Is there a complete gap above band 1 of a centred rectangular lattice with plane group c2mm?

An atom in the infinite continuum has H = −∇² + V with

V = −5 cos 2x + 3 cos 3x cos y.

The coordinates are the phases bᵢ·r of the conventional cell's reciprocal basis, so ∇² = ∂x² + 1.5∂y², with energies in units of ħ²b₁²/2m. Reciprocal vectors G = (h, j) have integer entries with h + j even, and |G|² = h² + 1.5j². Bound Δ = min E₂(k) − max E₁(k), over the whole Brillouin zone of the primitive cell.

Bounds are rounded outwards (lower ones down, upper ones up), and squared distances are rounded up. Percentages and bounds on Δ come from the printed numbers, unless marked “before rounding” or “by slope”.

Term by term, V ≥ v = −(5×1 + 3×1) = −8.

Symmetry and time reversal leave 1/4 of the zone, a quadrilateral with corners Γ = (0, 0), (1, 0), (1, 1/6) and (0, 5/6), where |k|² ≤ 25/24. Plane waves up to a cutoff give upper bounds. On the rest H(k) ≥ d(G) = (|G| − |k|max)² − 8. If every d exceeds −0.6, subtracting Σ V|G⟩⟨G|V/(d + 0.6) over them (Schur) gives a lower matrix, whose levels below −0.6 are lower bounds at every k. Where a coarse search puts the edges, the two matrices give:

G² up to | waves | least d | E₁ at (1/5, 8/15) | E₂ at (1/2, 1/2)
6 | 9 | (√10 − 1.02)² − 8 ≈ −3.4 | ≤ −1.87, no lower bound | ≤ −0.93, no lower bound
16 | 23 | (√22 − 1.02)² − 8 ≈ 5.5 | [−2.79, −2.55] | [−1.47, −1.31]
38.5 | 51 | (√40 − 1.02)² − 8 ≈ 20.1 | [−2.6245, −2.6198] | [−1.3654, −1.3625]
74.5 | 99 | (√82.5 − 1.02)² − 8 ≈ 57.0 | [−2.62245, −2.62243] | [−1.36425, −1.36424]

With 99 waves, the symmetry points and corners show that Δ ≤ −1.36 + 2.63 = 1.27:

k | levels for V = 0 | E₁ | E₂
Γ | 0, 5/2 (×4) | [−2.71, −2.70] | [−0.72, −0.71]
(1/2, 1/2) | 5/8 (×2) | [−2.63, −2.62] | [−1.37, −1.36]
(1, 0) | 1 (×2) | [−2.67, −2.66] | [−0.79, −0.78]
(1, 1/6) | 25/24 (×3) | [−2.66, −2.65] | [−1.05, −1.04]

In between, use that H(k) − |k|² is affine in k. Cut the domain into six cells and freeze the lowest state of each centre. Its energy is at least E₁ and convex in k, so the corners prove E₁ ≤ −2.40:

corners | top Ritz value there
Γ, (1/2, 1/12), (1/2, 1/2) | −2.55, −2.63, −2.44
Γ, (1/2, 1/2), (0, 5/12) | −2.55, −2.43, −2.58
Γ, (1, 0), (1/2, 1/12) | −2.46, −2.40, −2.67
(0, 5/12), (1/2, 1/2), (0, 5/6) | −2.54, −2.50, −2.51
(1/2, 1/12), (1, 0), (1, 1/6) | −2.56, −2.62, −2.61
(1/2, 1/12), (1, 1/6), (1/2, 1/2) | −2.61, −2.52, −2.49

For E₂, cut the domain afresh, and in each cell add to the lower matrix a large multiple of the projector on the centre's lowest state. That has rank one, so the least eigenvalue μ is still at most E₂. For any point c, μ − |k − c|² is concave in k, so its least value at the corners bounds the whole cell. With rounded entries this gives E₂ ≥ −1.48:

corners | μ there | c | squared distance to c | least difference
Γ, (1/2, 1/12), (1/4, 1/4) | −0.74, −0.87, −1.17 | (1/4, 1/4) | 0.16, 0.11, 0 | −1.17
Γ, (1/2, 1/2), (0, 5/12) | −0.83, −1.45, −1.36 | (0.34, 0.47) | 0.45, 0.03, 0.12 | −1.48
Γ, (1, 0), (1, 1/6) | −0.73, −0.80, −1.06 | (0.66, 0.11) | 0.46, 0.14, 0.13 | −1.19
(0, 5/12), (1/2, 1/2), (0, 5/6) | −1.40, −1.38, −1.16 | (0.23, 0.46) | 0.06, 0.08, 0.27 | −1.46
(1/4, 1/4), (1/2, 1/12), (1/2, 1/2) | −1.16, −0.91, −1.46 | (1/2, 1/2) | 0.16, 0.27, 0 | −1.46
(1/2, 1/12), (1, 1/6), (1/2, 1/2) | −0.91, −1.06, −1.46 | (0.51, 0.49) | 0.25, 0.40, 0.01 | −1.47

Conversely, E₁ ≥ −2.621741 at about (0.008, 0.555), found by the bisection below, and E₂ ≤ −1.364243 at (1/2, 1/2), so Δ ≤ 1.257498. The slack is the distance to that, as a share of its size. Now bisect the worst cell repeatedly, each half keeping its parent's bound if that is better. Here the corner values and distances aren't rounded. For comparison, the last column uses only that √(E + 8) has slope at most 1 in k, with at least as many cells.

cells | max E₁ ≤ | min E₂ ≥ | Δ ≥ | slack | time | Δ ≥, by slope
2 + 2 | −2.07 | −1.74 | 0.33 | 74% | 14 ms | −5.47
6 + 6 | −2.40 | −1.48 | 0.92 | 27% | 55 ms | −3.10
24 + 24 | −2.582 | −1.382 | 1.200 | 4.6% | 0.2 s | −0.86
100 + 100 | −2.6184 | −1.3649 | 1.2535 | 0.32% | 1.0 s | 0.41
400 + 400 | −2.621707 | −1.364246 | 1.257461 | 0.0029% | 4.1 s | 0.87

So 1.257461 ≤ Δ ≤ 1.257498, and the gap is complete. Before rounding, the cutoff's uncertainty in the two levels behind the upper bound makes up 39% of this interval. Discarding the cells whose bounds rule them out puts the maximum within 0.26 of (0.008, 0.555) and the minimum within 0.087 of (1/2, 1/2), up to symmetry, so the gap is indirect.

The same proof at other depths gives:

V scaled by | max E₁ | min E₂ | Δ
0.25 | [0.41, 0.42] | [0.42, 0.43] | [0.00, 0.02]
0.5 | [−0.44, −0.43] | [−0.05, −0.04] | [0.38, 0.40]
0.75 | [−1.47, −1.46] | [−0.66, −0.65] | [0.80, 0.82]
1 | [−2.621741, −2.621707] | [−1.364246, −1.364243] | [1.257461, 1.257498]